Twelve impenetrable particles of unequal masses

Point particles of masses 3, 4, 4, 4, 2, 4, 6, 3, 1, 2, 6 and 6 keep that order in a hard box of length 1. H = −Σ(1/mᵢ)∂ᵢ², and ψ vanishes at every contact, so this is a billiard in a 12-simplex. Bound its ground energy E, in units of π².

Bounds are rounded outwards (lower ones down, upper ones up). Percentages come from the printed bounds.

Equal masses m are free fermions with E = 650/m, and adding mass lowers E, so 325/3 ≤ E ≤ 650.

Let s₀, …, s₁₂ be the gaps. Their product φ is positive, and its local energy Hφ/φ, whose minimum is a lower bound (Barta), is 2/(3s₀s₁) + 1/(2s₁s₂) + 1/(2s₂s₃) + 1/(2s₃s₄) + 1/(s₄s₅) + 1/(2s₅s₆) + 1/(3s₆s₇) + 2/(3s₇s₈) + 2/(s₈s₉) + 1/(s₉s₁₀) + 1/(3s₁₀s₁₁) + 1/(3s₁₁s₁₂). Apply AM–GM with the weights (7, 4, 5, 4, 6, 4, 4, 4, 8, 6, 3, 5)/60. The resulting monomial is least at s = (7, 11, 9, 9, 10, 10, 8, 8, 12, 14, 9, 8, 5)/120, so π²E ≥ 8×60³/(5⁵·7⁷·8³²·9²⁷·10²⁰·11¹¹·12²⁸·14¹⁴·16¹²·18³·20⁵·21⁷·24⁴·30⁵)^(1/60), or E ≥ 125.5.

Dropping the kinetic energy of every (k + 1)-th particle turns it into a wall that may stand anywhere. A block between walls costs e/length², and by Hölder the blocks together cost at least (Σ∛e)³. Unequal blocks are triangles and tetrahedra, certified by finite elements. Their e and all cube roots are rounded down.

k | frozen particles | blocks' masses and e | cost
1 | 1, 3, 5, 7, 9, 11 | (4) 1/4; (4) 1/4; (4) 1/4; (3) 1/3; (2) 1/2; (6) 1/6 | (0.629 + 0.629 + 0.629 + 0.693 + 0.793 + 0.550)³ ≥ 60.37
1 | 2, 4, 6, 8, 10, 12 | (3) 1/3; (4) 1/4; (2) 1/2; (6) 1/6; (1) 1; (6) 1/6 | (0.693 + 0.629 + 0.793 + 0.550 + 1 + 0.550)³ ≥ 74.88
2 | 1, 4, 7, 10 | (4, 4) 5/4; (2, 4) 1.821; (3, 1) 3.111; (6, 6) 5/6 | (1.077 + 1.221 + 1.459 + 0.941)³ ≥ 103.6
2 | 2, 5, 8, 11 | (3) 1/3; (4, 4) 5/4; (4, 6) 1.031; (1, 2) 3.643; (6) 1/6 | (0.693 + 1.077 + 1.010 + 1.538 + 0.550)³ ≥ 115.3
2 | 3, 6, 9, 12 | (3, 4) 1.450; (4, 2) 1.821; (6, 3) 1.214; (2, 6) 1.555 | (1.131 + 1.221 + 1.066 + 1.158)³ ≥ 95.82
3 | 1, 5, 9 | (4, 4, 4) 7/2; (4, 6, 3) 3.506; (2, 6, 6) 3.665 | (1.518 + 1.519 + 1.541)³ ≥ 95.94
3 | 2, 6, 10 | (3) 1/3; (4, 4, 2) 4.581; (6, 3, 1) 6.090; (6, 6) 5/6 | (0.693 + 1.660 + 1.826 + 0.941)³ ≥ 134.2
3 | 3, 7, 11 | (3, 4) 1.450; (4, 2, 4) 4.446; (3, 1, 2) 7.924; (6) 1/6 | (1.131 + 1.644 + 1.993 + 0.550)³ ≥ 150.3
3 | 4, 8, 12 | (3, 4, 4) 3.888; (2, 4, 6) 4.058; (1, 2, 6) 6.832 | (1.572 + 1.595 + 1.897)³ ≥ 129.8

Each particle moves in k of its k + 1 rows, so E ≥ 60.37 + 74.88 ≥ 135.2, E ≥ (103.6 + 115.3 + 95.82)/2 ≥ 157.3 and E ≥ (95.94 + 134.2 + 150.3 + 129.8)/3 ≥ 170.0. From above, try Πsᵃ, with a power a for each gap.

gap | adjacent Σ1/m | a | Σ(1/m)/(2a − 1) | mean s
s₀ | 1/3 | 5/4 | 2/9 | 3.5/51.5 = 0.068
s₁ | 1/3 + 1/4 = 7/12 | 3/2 | 7/24 | 4/51.5 = 0.078
s₂ | 1/4 + 1/4 = 1/2 | 3/2 | 1/4 | 4/51.5 = 0.078
s₃ | 1/4 + 1/4 = 1/2 | 3/2 | 1/4 | 4/51.5 = 0.078
s₄ | 1/4 + 1/2 = 3/4 | 3/2 | 3/8 | 4/51.5 = 0.078
s₅ | 1/2 + 1/4 = 3/4 | 3/2 | 3/8 | 4/51.5 = 0.078
s₆ | 1/4 + 1/6 = 5/12 | 5/4 | 5/18 | 3.5/51.5 = 0.068
s₇ | 1/6 + 1/3 = 1/2 | 3/2 | 1/4 | 4/51.5 = 0.078
s₈ | 1/3 + 1 = 4/3 | 2 | 4/9 | 5/51.5 = 0.097
s₉ | 1 + 1/2 = 3/2 | 2 | 1/2 | 5/51.5 = 0.097
s₁₀ | 1/2 + 1/6 = 2/3 | 3/2 | 1/3 | 4/51.5 = 0.078
s₁₁ | 1/6 + 1/6 = 1/3 | 5/4 | 2/9 | 3.5/51.5 = 0.068
s₁₂ | 1/6 | 1 | 1/6 | 3/51.5 = 0.058

With Σ(2a + 1) = 51.5 and the fourth column's sum, Dirichlet's integral gives π²E ≤ 50.5×49.5×(95/24)/4. A polynomial factor improves on it:

degree | terms | E ≤ | excess over 170.0 | time
0 | 1 | 250.7 | 47% | 7 ms
1 | 13 | 246.4 | 45% | 7 ms
2 | 91 | 229.3 | 35% | 20 ms
3 | 455 | 223.7 | 32% | 0.4 s

So 170.0 ≤ E ≤ 223.7, where the lower bound is that of k = 3. The last trial state has the mean gaps (0.063, 0.076, 0.073, 0.074, 0.083, 0.083, 0.069, 0.074, 0.102, 0.106, 0.081, 0.064, 0.052).